Ground-state bootstrap of a loop of four Josephson junctions

Superconducting islands 1, 2 and 3 and the ground, 0, are joined by the junctions 1–0 (area 0.5), 1–2, 2–3 (area 0.5, two pairs at a time, flux phase π/2) and 3–0 (area 0.75). A junction of the default area, 1, has capacitance C and Josephson energy 10, in units of e²/2C. H = 4nᵀc⁻¹n + V, where c is the capacitance matrix in units of C, nⱼ = −i ∂/∂φⱼ counts Cooper pairs, with no cut-off, and
  V = −5 cos φ₁ − 7.5 cos φ₃ − 10 cos(φ₁ − φ₂) + 5 sin(2φ₂ − 2φ₃).
Bound the ground energy E₀ on both sides.

Bounds are rounded outwards (lower ones down, upper ones up). Gaps and growth factors come from the printed numbers.

Here c = [1.5, −1, 0; −1, 1.5, −0.5; 0, −0.5, 1.25], so the charging energy is (104n₁² + 160n₁n₂ + 64n₁n₃ + 120n₂² + 96n₂n₃ + 80n₃²)/19. For an angle θ, write i[H, θ] = 2κm with [θ, m] = i, and V′ = i[m, V]. The stationarity of m sin tθ is the recursion 2κt⟨m cos tθ m⟩ = ⟨V′ sin tθ⟩ − ½κt³⟨cos tθ⟩. For instance, at t = 1:
  θ = φ₁: κ = 104/19, m = (13n₁ + 10n₂ + 4n₃)/13, V′ = (65 sin φ₁ + 30 sin φ₃ + 30 sin(φ₁ − φ₂) + 60 cos(2φ₂ − 2φ₃))/13
    ⟨m cos θ m⟩ = (1235 − 1352⟨cos φ₁⟩ + 570⟨cos φ₂⟩ − 1235⟨cos 2φ₁⟩ − 570⟨cos(φ₁ + φ₃)⟩ + 570⟨cos(φ₁ − φ₃)⟩ − 570⟨cos(2φ₁ − φ₂)⟩ + 1140⟨sin(φ₁ + 2φ₂ − 2φ₃)⟩ + 1140⟨sin(φ₁ − 2φ₂ + 2φ₃)⟩)/5408
  θ = φ₁ − φ₂: κ = 64/19, m = 0.375n₁ − 0.625n₂ − 0.25n₃, V′ = 1.875 sin φ₁ − 1.875 sin φ₃ + 10 sin(φ₁ − φ₂) − 3.75 cos(2φ₂ − 2φ₃)
    ⟨m cos θ m⟩ = (1520 + 285⟨cos φ₂⟩ − 512⟨cos(φ₁ − φ₂)⟩ − 285⟨cos(2φ₁ − φ₂)⟩ + 285⟨cos(φ₁ − φ₂ + φ₃)⟩ − 285⟨cos(φ₁ − φ₂ − φ₃)⟩ − 1520⟨cos(2φ₁ − 2φ₂)⟩ − 570⟨sin(φ₁ + φ₂ − 2φ₃)⟩ − 570⟨sin(φ₁ − 3φ₂ + 2φ₃)⟩)/2048

For a real periodic F, H is the local energy ε = (H exp F)/exp F plus a positive form in the operators ∂ⱼ − ∂ⱼF. Take
  F = 0.5 cos φ₁ + 0.7 cos φ₃ + cos(φ₁ − φ₂) − 0.2 sin(2φ₂ − 2φ₃)
  ∂₁F = −0.5 sin φ₁ − sin(φ₁ − φ₂)
  ∂₂F = sin(φ₁ − φ₂) − 0.4 cos(2φ₂ − 2φ₃)
  ∂₃F = −0.7 sin φ₃ + 0.4 cos(2φ₂ − 2φ₃)
  ε = (−3646 − 2150 cos φ₁ − 600 cos φ₂ − 4325 cos φ₃ + 650 cos 2φ₁ + 560 cos(φ₁ + φ₃) − 560 cos(φ₁ − φ₃) − 6300 cos(φ₁ − φ₂) + 980 cos 2φ₃ + 600 cos(2φ₁ − φ₂) − 560 cos(φ₁ − φ₂ + φ₃) + 560 cos(φ₁ − φ₂ − φ₃) + 448 sin(2φ₂ − φ₃) + 1600 cos(2φ₁ − 2φ₂) + 480 sin(φ₁ + φ₂ − 2φ₃) + 590 sin(2φ₂ − 2φ₃) − 480 sin(φ₁ + 2φ₂ − 2φ₃) − 480 sin(φ₁ − 2φ₂ + 2φ₃) − 448 sin(2φ₂ − 3φ₃) + 480 sin(φ₁ − 3φ₂ + 2φ₃) − 416 cos(4φ₂ − 4φ₃))/950
A sum of squares proves ε ≥ −15.2, so E₀ ≥ −15.2.

At level L, an operator O combines products of up to L of V's exponentials, and of up to L − 1 with one nⱼ. Every state has ⟨O†O⟩ ≥ 0, and the ground state is stationary and has ⟨O†[H, O]⟩ ≥ 0 too. The least and greatest ⟨H⟩ that they allow bound E₀, by exactly checked semidefinite duals. The gap is from the lower bound to the best trial energy, relative to the energy gained from V, −E₀ ≈ 12.7.

L | operators | lower, from ⟨O†O⟩ alone | lower | upper | gap | seconds
1 | 12 | −15.3 | −14.4 | none | 0.14 | 0.1
2 | 68 | −12.81 | −12.727 | −5.1 | 0.0057 | 94

Trial states give E₀ ≤ −8.5 (a product state) and E₀ ≤ −12.655 (all |nⱼ| ≤ 9). With constraints left out at level 2:

restriction | lower | distance from the best trial energy grows by
no exponential multiplies an nⱼ | −13.00 | ×4.8
no new operator uses φ₁ | −13.23 | ×8.0
no new operator uses φ₃ | −13.19 | ×7.4

The constraints bound other means too. The last two columns are uncertified.

mean of | certified at level 2, with ⟨H⟩ ≤ the trial energy | an optimum of ⟨O†O⟩ ≥ 0 at level 1 | product state
cos φ₁ | [0.595, 0.672] | 0.71 | 0.74
cos(φ₁ − φ₂) | [0.785, 0.805] | 0.81 | 0.51

Second-order perturbation theory gives −24.4, which is provably too low. The harmonic approximation min V + ½Σω, with min V ≈ −26.865 and ω ≈ 8.77, 8.87, 15.51, gives −10.29, which is provably too high.